Moment hierarchy for the spin-1/2 Heisenberg model on a modulated diamond lattice, J = (0.2, −0.4, 1)

Spins 1/2 sit on an infinite diamond lattice with a periodic pattern of couplings. Its 3D cell has four sites (A1, A2, B1, B2), and A2(−1,0,0) is A2 shifted by (−1,0,0) cells. Each cell's eight bonds form three symmetry classes:
class 1, J₁ = 0.2: A1–A2, A1–A2(−1,0,0), A1–A2(0,−1,0) (making sheets)
class 2, J₂ = −0.4: A1–B1, A2–B2(0,1,−1) (making dimers)
class 3, J₃ = 1: B1–B2, B1–B2(1,0,0), B1–B2(0,1,0) (making sheets)
H = Σ J Sᵢ·Sⱼ counts each bond once, with ħ = 1. Bound the ground-state energy per site, e.

Bounds and proved ranges are rounded outwards (lower ends down, upper ends up), and a tiny safety margin can shift even round values. Gaps and percentages come from the printed numbers.

Let c₁, c₂, c₃ be the means of ⟨S·S⟩ over each class. Then e = 0.15 c₁ − 0.2 c₂ + 0.75 c₃. Adding angular momenta shows −c₂ ≥ −1/4 on a bond, 3c₁ ≥ −5/4 on a three-arm star (A1, A2, A2(−1,0,0), A2(0,−1,0)) and 3c₃ ≥ −5/4 on a three-arm star (B1, B2, B2(1,0,0), B2(0,1,0)). Multiplying by 0.2, 0.05 and 0.25 and summing gives e ≥ −0.4250.

Any state bounds e from above. These repeat a unit along the given cell vectors, perhaps with commuting or disjoint gates on top, so that interval arithmetic can evaluate them on the infinite lattice.
optimized unit | repeated by | e ≤
four unentangled spins | (1,0,0) (0,1,0) (0,0,1) | −0.275 + 10⁻⁶
four spins with 8 commuting gates exp(−iθSᶻSᶻ), one a bond, in local axes | (1,0,0) (0,1,0) (0,0,1) | −0.3479
two 10-site clusters | (3,−2,0) (1,1,0) (1,0,1) | −0.3352
two 10-site clusters joined by five 4-site gates | (3,−2,0) (1,1,0) (1,0,1) | −0.3542

The matrix ⟨P†Q⟩ over any list of operators is positive semidefinite in every state. A ground state averaged over symmetries keeps its energy, so entries can be equated under translations and 12 point operations, and many vanish or coincide by spin symmetries and time reversal. Optimizing over the remaining entries, or moments, is a semidefinite program, whose dual certificate is verified in interval arithmetic. Lists are centred on A1 and B1, with 1 included, and reach is the sum of an operator's sites' distances from the centre, in bonds. For example, with A1, A2, B1 as sites 0 to 2, the matrix's real part, summed over components, includes
P \ Q | S₀ | S₁ | S₂ | iS₀×S₁ | iS₀×S₂
S₀ | 3/4 | c₁ | c₂ | −c₁ | −c₂
S₁ | c₁ | 3/4 | ⟨S₁·S₂⟩ | c₁ | 0
S₂ | c₂ | ⟨S₁·S₂⟩ | 3/4 | 0 | c₂
iS₀×S₁ | −c₁ | c₁ | 0 | 3/8 − (1/2)c₁ | (1/2)⟨S₁·S₂⟩
iS₀×S₂ | −c₂ | 0 | c₂ | (1/2)⟨S₁·S₂⟩ | 3/8 − (1/2)c₂

rung | operators added (how many at each centre) | moments | e ≥ | relative gap to −0.3542 | uncertified c₁, c₂, c₃ | seconds
1 | Sᵢ to reach 1 (5+5) | 7 | −0.8251 | 133% | −0.75, 0.75, −0.75 | <0.1
2 | Sᵢ to reach 4 (83+83) | 146 | −0.8251 | 133% | −0.75, 0.75, −0.75 | 0.1
3 | Sᵢ·Sⱼ on bonds to reach 5 (52+52) | 266 | −0.5219 | 47% | −0.52, 0.25, −0.52 | 0.2
4 | Sᵢ×Sⱼ on bonds to reach 5 (52+52) | 506 | −0.3812 | 7.6% | −0.37, 0.19, −0.38 | 0.7
5 | rank-2 SᵢSⱼ on bonds to reach 5 (52+52) | 506 | −0.3812 | 7.6% | −0.37, 0.19, −0.38 | 0.8
6 | products of spins two steps apart to reach 2 (54+54) | 1042 | −0.3736 | 5.5% | −0.37, 0.18, −0.38 | 2
7 | three-spin products to reach 2 (24+24) | 1382 | −0.3720 | 5.0% | −0.37, 0.18, −0.38 | 3
8 | Sᵢ to reach 5 (147+147); Sᵢ×Sⱼ on bonds to reach 7 (112+112); three-spin products to reach 5 (120+120) | 4168 | −0.3683 | 4.0% | −0.36, 0.18, −0.37 | 48
Rank 2 is the symmetric traceless part of the tensor product, and pairs two steps apart get all three products. Three-spin products live on connected triples, as Sᵢ(Sⱼ·Sₖ) and Sᵢ·(Sⱼ×Sₖ). The levels of a three-arm star require 3c₁ ≥ −1.25, but rungs 1, 2 and 3 have −2.25, −2.25 and −1.56. Rung 4 has −1.11.

Starting from rung 7's −0.3720, each group of operators is either dropped or extended by one shell, and the extensions' gains were used to choose rung 8:
operators | e ≥ if dropped | next reach (how many) | moments | e ≥ if extended
Sᵢ | −0.3863 | 5 (147+147) | 1908 | −0.3711
Sᵢ·Sⱼ on bonds | −0.3720 | 7 (112+112) | 1751 | −0.3720
Sᵢ×Sⱼ on bonds | −0.3835 | 7 (112+112) | 2112 | −0.3705
rank-2 SᵢSⱼ on bonds | −0.3720 | 7 (112+112) | 2481 | −0.3720
products of spins two steps apart | −0.3767 | 4 (234+234) | 3165 | −0.3711
three-spin products | −0.3736 | 3 (72+72) | 1684 | −0.3706
Dropping Sᵢ costs most, 0.0143 or 80% of that rung's gap. Adding Sᵢ·Sⱼ on bonds gained 0.3032 at first, but none of that is lost by dropping them now.

Rung 8 raises the −0.4250 worked out above to −0.3683, with a separate certificate that isn't printed. So −0.3683 ≤ e ≤ −0.3542, which is 0.0792 to 0.0933 below the unentangled state's −0.275. Quantum Monte Carlo on 1024 sites at temperature 1/40 gives an uncertified −0.3577 ± 0.0001, 75% of the way from the lower bound to the upper. Minimizing and maximizing a mean under rung 7 and e ≤ −0.3542 bounds it too.
symmetry-averaged mean | rung 8, uncertified | best trial state | proved range
c₁ | −0.362 | −0.341 | −0.385 to −0.224
c₂ | 0.178 | 0.181 | 0.042 to 0.239
c₃ | −0.371 | −0.356 | −0.385 to −0.340
S·S on A1–B2 (2 steps) | −0.187 | not run | −0.282 to −0.008
S·S on A1–A1(1,0,0) (2 steps) | 0.207 | not run | ≥ 0.006
S·S on A1–B1(1,0,0) (3 steps) | 0.174 | not run | ≥ −0.005
S·S on A1–B1(0,0,−1) (3 steps) | 0.176 | not run | not run
S·S on A1–B2(1,1,0) (4 steps) | −0.176 | not run | not run

At other values of the spin S, rung 7 and a state with commuting gates, its repeating unit and angles chosen afresh for each row, give these bounds, beside the rung's uncertified means, all divided by S²:
S | e/S² ≥ | e/S² ≤ | relative gap | c₁ | c₂ | c₃ | S·S on A1–B2
1 | −1.2769 | −1.2353 | 3.4% | −1.21 | 0.87 | −1.23 | −0.89
3/2 | −1.2132 | −1.1879 | 2.1% | −1.13 | 0.92 | −1.15 | −0.93
2 | −1.1830 | −1.1651 | 1.5% | −1.10 | 0.94 | −1.11 | −0.95
5/2 | −1.1656 | −1.1517 | 1.2% | −1.07 | 0.95 | −1.09 | −0.96
3 | −1.1541 | −1.1428 | 0.99% | −1.06 | 0.96 | −1.07 | −0.97